The scattering length of the potential e^(−r)/(1 + r) in the s wave, bounded by its Born series

In the continuum in three dimensions, H = −∇² + g v(r) (ħ = 1, mass ½), with v(r) = e^(−r)/(1 + r). At zero energy and ℓ = 0 the radial function R approaches 1 − a/r. How tightly do N Born terms confine a at g = −3.3 and g = 40, and what changes with ℓ = 1?

Bounds are rounded outwards (lower ones down, upper ones up), as is the limit on the eigenvalues x, but coefficients in formulas go to the nearest. Percentages, except shares of μ, come from the printed numbers.

In the Born series a = m₀g − m₁g² + m₂g³ − …, each order inserts v and the zero-energy Green function 1/max(r, s) once more. Piecewise Taylor polynomials enclose these nested integrals in 0.3 s:

m₀ = ∫ r² v dr ≈ 0.5963474
m₁ ≈ 0.1443698, m₂ ≈ 0.03867102, m₃ ≈ 0.01051607, m₄ ≈ 0.002867585, m₅ ≈ 0.0007823676, m₆ ≈ 0.0002134772

These are moments of a positive measure μ on the eigenvalues x of the Birman–Schwinger kernel K = √v (−∇²)⁻¹ √v, and a = ∫ g dμ/(1 + gx). Here Tr K ≈ 0.40365 and Tr K² ≈ 0.078287, which exceeds each x², so 0 < x < 1/3.5. For g > −3.5, Jensen's inequality for dμ shows that 0.596347g/(1 + 0.242090g) is below a for repulsion and above it for attraction. For x dμ it gives a ≤ 0.596347g − 0.144370g²/(1 + 0.267861g). For (1 − 3.5x)dμ, whose mean is (m₁ − 3.5m₂)/(m₀ − 3.5m₁) ≈ 0.0990772, it gives a ≥ 0.139389g/(1 + 0.0990772g) + 0.456958g/(1 + 2g/7). With m₀m₂ − m₁² ≈ 0.0022187, m₀m₃ − m₁m₂ ≈ 0.00068831 and m₁m₃ − m₂² ≈ 0.000022756, the two-point Gauss rule sharpens the first formula to (0.596347g + 0.0406335g²)/(1 + 0.310227g + 0.0102565g²). Decimals are shown rounded, while these formulas, the Born sums and the bounds use unrounded ones. The tables use such rules for N moments, fixing nodes at the ends of the range as needed (Radau, Lobatto), and gaps are relative to a as found by direct integration.

At g = −3.3 the sector has no bound state, since 3.3 < 3.5:
N | Born sum | lower | upper | gap
1 | −1.968 | −34.5 | −1.9 | 187%
2 | −3.540 | −29.5 | −9.7 | 113%
3 | −4.930 | −27.1 | −15.5 | 66%
4 | −6.177 | −24.4 | −17.34 | 40%
5 | −7.299 | −18.8 | −17.4439 | 7.8%
6 | −8.310 | −17.541 | −17.44988 | 0.52%
7 | −9.219 | −17.4523 | −17.4500235 | 0.013%
Direct integration (uncertified) gives −17.4500278, so the four-term sum misses by 65% and the Gauss rule by 0.63%.

At g = 40 the series diverges, its radius being below m₀/m₁ ≈ 4.131:
N | Born sum | lower | upper | gap
1 | 23.85 | 1.91 | 23.9 | 709%
2 | −207.1 | 2.23 | 5.27 | 98%
3 | 2268 | 2.59 | 4.14 | 50%
4 | −24650 | 2.98 | 3.84 | 28%
5 | 269000 | 2.99 | 3.160 | 5.5%
6 | −2936000 | 3.0955 | 3.152 | 1.8%
7 | 3.204×10⁷ | 3.0964 | 3.1049 | 0.27%
Direct integration (uncertified) gives 3.1030, so the upper bound has 86% of the slack at N = 4.

With ℓ = 1, R approaches r − a/r²:
m₀ = ∫ r⁴ v dr/3 ≈ 1.532116
m₁ ≈ 0.03847202, m₂ ≈ 0.001673157, m₃ ≈ 0.00008422449
Now Tr K ≈ 0.13455 and Tr K² ≈ 0.0038874, so 0 < x < 1/16. For g > −16, 1.15185g/(1 + 0.0127667g) + 0.380267g/(1 + g/16) ≤ a ≤ 1.53212g − 0.0384720g²/(1 + 0.0434902g). At g = −3.3 that is −5.5493 ≤ a ≤ −5.5451, around the integrated −5.547183, a gap of 0.076% instead of 66%. The Gauss rule (1.53212g + 0.0529875g²)/(1 + 0.0596949g + 0.000406905g²) gives a ≤ −5.547111. Numerically, the largest x is 1/18.27 instead of 1/3.665, and its share of μ 32% instead of 87%.